²⁹Si in the p1/2–s1/2–d5/2 shell model with a surface delta force

²⁹Si is modelled as eight protons and nine neutrons outside an inert ¹²C core, in the finite basis of the orbits 0p1/2, 1s1/2 and 0d5/2 at ε = 0, 3.1 and 3.9 MeV. They interact only through the surface delta force −4πA δ(Ω₁₂), with all radial integrals set to 1 and A = 1.5 MeV for pairs of isospin 0 and 1.2 MeV for isospin 1. Bound the ground-state energy E, the lowest of 76 levels.

After allowing for any numerical error, bounds are rounded outwards (lower ones down, upper ones up). Gaps come from the printed numbers.

Diagonal elements of the interaction V, in MeV:
p1/2–p1/2, J = 0, 1: −1.20, −1.50
p1/2–s1/2, J = 0, 1: −3.00, −2.00 (T = 0) and 0, −0.80 (T = 1)
p1/2–d5/2, J = 2, 3: −3.00, −1.71 (T = 0) and 0, −1.03 (T = 1)
s1/2–s1/2, J = 0, 1: −1.20, −1.50
s1/2–d5/2, J = 2, 3: −1.20, −3.00 (T = 0) and −1.44, 0 (T = 1)
d5/2–d5/2, J = 0…5: −3.60, −2.44, −0.82, −1.37, −0.34, −2.14
Between J = 0 pairs in p1/2, s1/2, d5/2, V ≈ [−1.20, −1.20, −2.08; −1.20, −1.20, −2.08; −2.08, −2.08, −3.60].

Average over all determinants of protons (p1/2)² (s1/2)² (d5/2)⁴, neutrons (p1/2)² (s1/2)² (d5/2)⁵. Pair counts times means of the unrounded V, isospin 0 then 1, are 3·(−1.50000) + 3·(−1.20000) for p1/2–p1/2, 4·(−2.25000) + 12·(−0.60000) for p1/2–s1/2, 9·(−2.25000) + 27·(−0.60000) for p1/2–d5/2, 3·(−1.50000) + 3·(−1.20000) for s1/2–s1/2, 9·(−2.25000) + 27·(−0.60000) for s1/2–d5/2 and (35/3)·(−1.92857) + (73/3)·(−0.72000) for d5/2–d5/2. With Σε = 47.5, this centroid gives E ≤ −97.81.

H is the sum over 136 pairs of V + (ε₁ + ε₂)/16, whose lowest eigenvalues, with their (J, T), are at least −5.637 (0⁺, 1), −4.039 (1⁺, 0), −3.885 (3⁺, 0), −2.807 (0⁻, 0) and −2.757 (2⁻, 0). So E ≥ 136·(−5.637) ≥ −766.64. By Sasaki's bound one pair state holds at most (17 − 1)/2 = 8 pairs, so filling the multiplets gives E ≥ 24·(−5.637) + 24·(−4.039) + 56·(−3.885) + 8·(−2.807) + 24·(−2.757) ≥ −538.41.

Minimizing ⟨H⟩ over two-body density matrices that obey necessary conditions gives a lower bound. Coupled to good angular momentum, the matrix has 30 entries, with ⟨T²⟩ ≥ 3/4. D, Q and G require ⟨O†O⟩ ≥ 0 for O = aa, a†a† and a†a, and T1 and T2 require ⟨O†O + OO†⟩ ≥ 0 for a†a†a† and a†a†a, in blocks labelled by the rank, parity and isospin of O. Where a row's optimum clearly violates a block not yet imposed, one is named.
conditions | blocks, largest size | E ≥ | gap | violated eigenvalue | time
D | 16, 3 | −766.53 | 9467% | G(1⁺, 0): −14 | 20 ms
DQ | 32, 3 | −110.27 | 78% | G(1⁺, 0): −0.18 | 40 ms
DG | 36, 3 | −114.97 | 145% | Q(3⁺, 0): −0.16 | 40 ms
DQG | 52, 3 | −106.91 | 30% | T2(5/2⁺, 1/2): −0.028 | 50 ms
+T1 | 75, 8 | −106.91 | 30% | T2(5/2⁺, 1/2): −0.028 | 0.1 s
+T2 | 102, 24 | −106.52 | 25% | – | 0.2 s
From above, Hartree–Fock (0.2 s) gives −102.38 and diagonalization in the better parity sector (43 states, 30 ms) gives −104.80. So −106.52 ≤ E ≤ −104.80 MeV, with the lower bound from the +T2 row, whose own certificate isn't printed. Gaps to that upper bound are shares of 6.99 MeV, the trial state's gain below the centroid.

In the trial state, the DQG certificate's squares make up its gap of 2.11 MeV (G 76%, Q 24%). Of its 20 G blocks, these matter most. Listed, from unrounded values, are the lowest eigenvalue at the DQ optimum, the MeV lost if the block is dropped, its squares' value in the trial state, and the main transitions in its leading square.
block | eigenvalue | loss | value | transitions
(1⁺, 0) | −0.18 | 0.78 | 1.07 | 62% d5/2→d5/2, 28% s1/2→s1/2, 10% p1/2→p1/2
(3⁻, 0) | −0.10 | 0.11 | 0.18 | 84% d5/2→p1/2, 16% p1/2→d5/2
(3⁺, 0) | −0.18 | 0.0074 | 0.34 | 55% d5/2→d5/2, 24% d5/2→s1/2, 21% s1/2→d5/2

The orbits' occupations (uncertified), and the number of pairs in the fullest J = 0 isotriplet, with I the total spin:
optimum | p1/2 | s1/2 | d5/2 | pairs | ⟨I²⟩
DQ | 3.76 | 3.45 | 9.80 | 5.03 | −19.9
DQG | 3.88 | 3.36 | 9.76 | 3.47 | 3.3
+T1 | 3.88 | 3.36 | 9.76 | 3.47 | 3.3
+T2 | 3.88 | 3.33 | 9.79 | 3.34 | 2.1
Hartree–Fock | 4.00 | 3.22 | 9.78 | 3.00 | 13.3
diagonalization | 3.95 | 2.95 | 10.09 | 2.99 | 0.8

The lowest level of each of these spins, with the same H, has these two lower bounds and upper bound:
I | DQG | +T2 | E ≤
1/2 | −106.75 | −106.48 | −104.80
3/2 | −106.90 | −106.47 | −101.38
5/2 | −106.49 | −105.86 | −104.56
7/2 | −105.37 | −104.61 | −99.64
9/2 | −103.56 | −102.97 | −101.02
11/2 | −101.04 | −100.86 | −98.46
13/2 | −97.98 | −97.98 | −97.97
These figures can't order I = 3/2 or 5/2 against I = 1/2. Above the I = 1/2 level, I = 9/2 lies at 1.83 to 5.46, I = 7/2 lies at 0.19 to 6.84 and I = 11/2 lies at 3.94 to 8.02 MeV, and I = 13/2 lies above it too.